Testing the correlations of five spins 1

Let Cᵢⱼ = ⟨Sᵢ·Sⱼ⟩, with ħ = 1. Does any state have these values?
  (a) C₁₂ = −1.5, C₁₃ = −1.1, C₁₄ = 0.7, C₁₅ = −0.8, C₂₃ = 0.1, C₂₄ = −1.5, C₂₅ = −0.4, C₃₄ = −0.8, C₃₅ = −0.4, C₄₅ = −0.5
  (b) C₁₂ = −0.8, C₁₃ = 0.2, C₁₄ = −0.7, C₁₅ = −0.4, C₂₃ = −0.9, C₂₄ = −0.3, C₂₅ = −0.9, C₃₄ = −0.5, C₃₅ = 0.2, C₄₅ = −1.9
  (c) C₁₂ = −0.3, C₁₃ = −1.3, C₁₄ = −0.3, C₁₅ = −0.6, C₂₃ = −1.5, C₂₄ = −1.1, C₂₅ = −0.1, C₃₄ = −0.1, C₃₅ = −0.4, C₄₅ = −1
  (d) C₁₂ = −1.2, C₁₃ = −0.9, C₁₄ = 0.3, C₁₅ = 0, C₂₃ = 0.7, C₂₄ = −1.2, C₂₅ = −0.9, C₃₄ = −1.8, C₃₅ = −0.8, C₄₅ = 0.5

(a) Each lies in a pair's range, [−2, 1]. The total spin S of a group fixes Σ Sᵢ·Sⱼ over its pairs at [S(S+1) − Σ s(s+1)]/2, and two groups with largest spins a ≥ b have a scalar product of at least −b(a + 1). So sums of C have floors, which the tables test on each group of sites.

For three sites, the sum over all pairs is at least (0 − 3·2)/2, at S = 0. The sum from each site in turn to the rest, such as C₁₂ + C₁₃, is at least (−1)·3.
sites | all pairs ≥ −3 | each site with the rest ≥ −3
1 2 3 | −2.5 | −2.6, −1.4, −1
1 2 4 | −2.3 | −0.8, −3, −0.8
1 2 5 | −2.7 | −2.3, −1.9, −1.2
1 3 4 | −1.2 | −0.4, −1.9, −0.1
1 3 5 | −2.3 | −1.9, −1.5, −1.2
1 4 5 | −0.6 | −0.1, 0.2, −1.3
2 3 4 | −2.2 | −1.4, −0.7, −2.3
2 3 5 | −0.7 | −0.3, −0.3, −0.8
2 4 5 | −2.4 | −1.9, −2, −0.9
3 4 5 | −1.7 | −1.2, −1.3, −0.9

For four sites, the sum over all pairs is at least (0 − 4·2)/2, at S = 0. The sum from each site in turn to the rest, such as C₁₂ + C₁₃ + C₁₄, is at least (−1)·4. The three ways of splitting them into two pairs give sums such as C₁₃ + C₁₄ + C₂₃ + C₂₄, of at least (−2)·3.
sites | all pairs ≥ −4 | each site with the rest ≥ −4 | two against two ≥ −6
1 2 3 4 | −4.1 | −1.9, −2.9, −1.8, −1.6 | −1.8, −1.5, −4.9
1 2 3 5 | −4.1 | −3.4, −1.8, −1.4, −1.6 | −2.2, −2.6, −3.4
1 2 4 5 | −4 | −1.6, −3.4, −1.3, −1.7 | −2, −4.3, −1.7
1 3 4 5 | −2.9 | −1.2, −2.3, −0.6, −1.7 | −1.3, −3.2, −1.3
2 3 4 5 | −3.5 | −1.8, −1.1, −2.8, −1.3 | −3.1, −1.6, −2.3

So no state has them: C₁₂ + C₁₃ + C₁₄ + C₂₃ + C₂₄ + C₃₄ = −1.5 − 1.1 + 0.7 + 0.1 − 1.5 − 0.8 = −4.1 is 2.5% beyond its floor, and is one of two sums in this table that fail.

(b) Each lies in a pair's range, [−2, 1].

sites | all pairs ≥ −3 | each site with the rest ≥ −3
1 2 3 | −1.5 | −0.6, −1.7, −0.7
1 2 4 | −1.8 | −1.5, −1.1, −1
1 2 5 | −2.1 | −1.2, −1.7, −1.3
1 3 4 | −1 | −0.5, −0.3, −1.2
1 3 5 | 0 | −0.2, 0.4, −0.2
1 4 5 | −3 | −1.1, −2.6, −2.3
2 3 4 | −1.7 | −1.2, −1.4, −0.8
2 3 5 | −1.6 | −1.8, −0.7, −0.7
2 4 5 | −3.1 | −1.2, −2.2, −2.8
3 4 5 | −2.2 | −0.3, −2.4, −1.7

So no state has them: C₂₄ + C₂₅ + C₄₅ = −0.3 − 0.9 − 1.9 = −3.1 is 3.3% beyond its floor.

(c) Each lies in a pair's range, [−2, 1].

sites | all pairs ≥ −3 | each site with the rest ≥ −3
1 2 3 | −3.1 | −1.6, −1.8, −2.8
1 2 4 | −1.7 | −0.6, −1.4, −1.4
1 2 5 | −1 | −0.9, −0.4, −0.7
1 3 4 | −1.7 | −1.6, −1.4, −0.4
1 3 5 | −2.3 | −1.9, −1.7, −1
1 4 5 | −1.9 | −0.9, −1.3, −1.6
2 3 4 | −2.7 | −2.6, −1.6, −1.2
2 3 5 | −2 | −1.6, −1.9, −0.5
2 4 5 | −2.2 | −1.2, −2.1, −1.1
3 4 5 | −1.5 | −0.5, −1.1, −1.4

So no state has them: C₁₂ + C₁₃ + C₂₃ = −0.3 − 1.3 − 1.5 = −3.1 is 3.3% beyond its floor.

(d) Each lies in a pair's range, [−2, 1].

sites | all pairs ≥ −3 | each site with the rest ≥ −3
1 2 3 | −1.4 | −2.1, −0.5, −0.2
1 2 4 | −2.1 | −0.9, −2.4, −0.9
1 2 5 | −2.1 | −1.2, −2.1, −0.9
1 3 4 | −2.4 | −0.6, −2.7, −1.5
1 3 5 | −1.7 | −0.9, −1.7, −0.8
1 4 5 | 0.8 | 0.3, 0.8, 0.5
2 3 4 | −2.3 | −0.5, −1.1, −3
2 3 5 | −1 | −0.2, −0.1, −1.7
2 4 5 | −1.6 | −2.1, −0.7, −0.4
3 4 5 | −2.1 | −2.6, −1.3, −0.3

For four sites, the sum over all pairs is at least (0 − 4·2)/2, at S = 0. The sum from each site in turn to the rest, such as C₁₂ + C₁₃ + C₁₄, is at least (−1)·4. The three ways of splitting them into two pairs give sums such as C₁₃ + C₁₄ + C₂₃ + C₂₄, of at least (−2)·3.
sites | all pairs ≥ −4 | each site with the rest ≥ −4 | two against two ≥ −6
1 2 3 4 | −4.1 | −1.8, −1.7, −2, −2.7 | −1.1, −2, −5.1
1 2 3 5 | −3.1 | −2.1, −1.4, −1, −1.7 | −1.1, −1.3, −3.8
1 2 4 5 | −2.5 | −0.9, −3.3, −0.4, −0.4 | −1.8, −1.9, −1.3
1 3 4 5 | −2.7 | −0.6, −3.5, −1, −0.3 | −2.3, −2.2, −0.9
2 3 4 5 | −3.5 | −1.4, −1.9, −2.5, −1.2 | −4.7, −1.5, −0.8

So no state has them: C₁₂ + C₁₃ + C₁₄ + C₂₃ + C₂₄ + C₃₄ = −1.2 − 0.9 + 0.3 + 0.7 − 1.2 − 1.8 = −4.1 is 2.5% beyond its floor.